A Coulomb centre in an anisotropic trap

(a) A particle in three dimensions has H = p₁² + (1/4)p₂² + (9/4)p₃² − 2/r + 4z², with ħ = 1 and momenta p₁, p₂, p₃ along x, y, z. Enclose its lowest energy E₀.
(b) As in (a), with H = p₁² + (1/4)p₂² + (9/4)p₃² − 2/r + x²/4 + 4z².
(c) As in (a), with H = p₁² + (1/4)p₂² + (9/4)p₃² − 2/r + 4x² + 4z².

Bounds are rounded outwards (lower ones down, upper ones up). Gaps and percentages come from the rounded numbers as printed.

(a) Split the coefficient of pᵢ² as sᵢ² + tᵢ². Expanding Σ‖(sᵢ∂ᵢ + κxᵢ/r)ψ‖² ≥ 0 gives Σsᵢ²pᵢ² ≥ (κ/r)Σsᵢ(1 − xᵢ²/r²) − κ², and the last sum is at least that of the two smallest sᵢ, so κ can be set to cancel the Coulomb term. The rest of each kinetic term goes to the trap, as t²p² + w²x² ≥ tw.

All of the kinetic energy: s = (1, 1/2, 3/2) needs κ = 2/(1/2 + 1) = 4/3, so E₀ ≥ −16/9 > −1.78.

One share for all axes: s = (12/13, 6/13, 18/13) leaves t = (5/13, 5/26, 15/26), and needs κ = 2/(6/13 + 12/13) = 13/9, so E₀ ≥ −169/81 + 15/13 = −982/1053 > −0.94.

A share for each axis: s = (1, 1/2, 9/10) leaves t = (0, 0, 6/5), and needs κ = 2/(1/2 + 9/10) = 10/7, so E₀ ≥ −100/49 + 12/5 = 88/245 > 0.35.

A radial state sees the averages over the axes, (7/6)(−∇² + V) with V = 8r²/7 − 12/(7r); call the bracket's lowest level ε. Take ψ = (1 + 3r)φ with φ = e^(−5r/2), so that ψ′/φ = 1/2 − 15r/2. Averaging over the normalized φ², ⟨rⁿ⁺¹⟩/⟨rⁿ⟩ = (n + 3)/5, so ⟨1/r⟩ = 5/2, ⟨r⟩ = 3/5, ⟨r²⟩ = 12/25, ⟨r³⟩ = 12/25 and ⟨r⁴⟩ = 72/125. Then
  norm = ⟨9r² + 6r + 1⟩ = 108/25 + 18/5 + 1 = 223/25
  kinetic = ⟨225r²/4 − 15r/2 + 1/4⟩ = 27 − 9/2 + 1/4 = 91/4
  potential = ⟨72r⁴/7 + 48r³/7 + 8r²/7 − 108r/7 − 72/7 − 12/(7r)⟩ = 5184/875 + 576/175 + 96/175 − 324/35 − 72/7 − 30/7 = −1758/125
and ε ≤ (91/4 − 1758/125)/(223/25) = 4343/4460 < 0.98. Hence, from the unrounded value, E₀ ≤ (7/6)ε ≤ 30401/26760 < 1.14.

So 0.35 ≤ E₀ ≤ 1.14, a gap of 27% of the kinetic energy (2.88). Numerically (uncertified) E₀ ≈ 0.887. On the same scale the lower bounds −1.78, −0.94 and 0.35 miss it by 93%, 63% and 19%, and the upper by 8.8%.

(b) All of the kinetic energy: s = (1, 1/2, 3/2) needs κ = 2/(1/2 + 1) = 4/3, so E₀ ≥ −16/9 > −1.78.

One share for all axes: s = (4/5, 2/5, 6/5) leaves t = (3/5, 3/10, 9/10), and needs κ = 2/(2/5 + 4/5) = 5/3, so E₀ ≥ −25/9 + 3/10 + 9/5 = −61/90 > −0.68.

A share for each axis: s = (12/13, 1/2, 9/10) leaves t = (5/13, 0, 6/5), and needs κ = 2/(1/2 + 9/10) = 10/7, so E₀ ≥ −100/49 + 5/26 + 12/5 = 3513/6370 > 0.55.

A radial state sees the averages over the axes, (7/6)(−∇² + V) with V = 17r²/14 − 12/(7r); call the bracket's lowest level ε. Take ψ = (1 + 5r/2)φ with φ = e^(−5r/2), so that ψ′/φ = −25r/4. Averaging over the normalized φ², ⟨rⁿ⁺¹⟩/⟨rⁿ⟩ = (n + 3)/5, so ⟨1/r⟩ = 5/2, ⟨r⟩ = 3/5, ⟨r²⟩ = 12/25, ⟨r³⟩ = 12/25 and ⟨r⁴⟩ = 72/125. Then
  norm = ⟨25r²/4 + 5r + 1⟩ = 3 + 3 + 1 = 7
  kinetic = ⟨625r²/16⟩ = 75/4
  potential = ⟨425r⁴/56 + 85r³/14 + 17r²/14 − 75r/7 − 60/7 − 12/(7r)⟩ = 153/35 + 102/35 + 102/175 − 45/7 − 60/7 − 30/7 = −1998/175
and ε ≤ (75/4 − 1998/175)/7 = 5133/4900 < 1.05. Hence, from the unrounded value, E₀ ≤ (7/6)ε ≤ 1711/1400 < 1.23.

So 0.55 ≤ E₀ ≤ 1.23, a gap of 22% of the kinetic energy (3.03). Numerically (uncertified) E₀ ≈ 0.997. On the same scale the lower bounds −1.78, −0.68 and 0.55 miss it by 92%, 55% and 15%, and the upper by 7.7%.

(c) All of the kinetic energy: s = (1, 1/2, 3/2) needs κ = 2/(1/2 + 1) = 4/3, so E₀ ≥ −16/9 > −1.78.

One share for all axes: s = (4/5, 2/5, 6/5) leaves t = (3/5, 3/10, 9/10), and needs κ = 2/(2/5 + 4/5) = 5/3, so E₀ ≥ −25/9 + 6/5 + 9/5 = 2/9 > 0.22.

A share for each axis: s = (4/5, 1/2, 9/10) leaves t = (3/5, 0, 6/5), and needs κ = 2/(1/2 + 4/5) = 20/13, so E₀ ≥ −400/169 + 6/5 + 12/5 = 1042/845 > 1.23.

A radial state sees the averages over the axes, (7/6)(−∇² + V) with V = 16r²/7 − 12/(7r); call the bracket's lowest level ε. The state ψ = e^(−a²r²/2) has ⟨rⁿ⁺²⟩/⟨rⁿ⟩ = (n + 3)/(2a²) and ⟨r⟩ = 2/(√π·a), and kinetic energy 3a²/2. So ⟨−∇² + V⟩ = 3a²/2 + 24/(7a²) − 24a/(7√π), which has a minimum near a = 1.43, and a = 3/2 gives ε ≤ 27/8 + 32/21 − 36/(7√π) < 2.00. Hence, from the unrounded value, E₀ ≤ (7/6)ε ≤ 823/144 − 6/√π < 2.34.

So 1.23 ≤ E₀ ≤ 2.34, a gap of 29% of the kinetic energy (3.87). Numerically (uncertified) E₀ ≈ 1.925. On the same scale the lower bounds −1.78, 0.22 and 1.23 miss it by 96%, 44% and 18%, and the upper by 11%.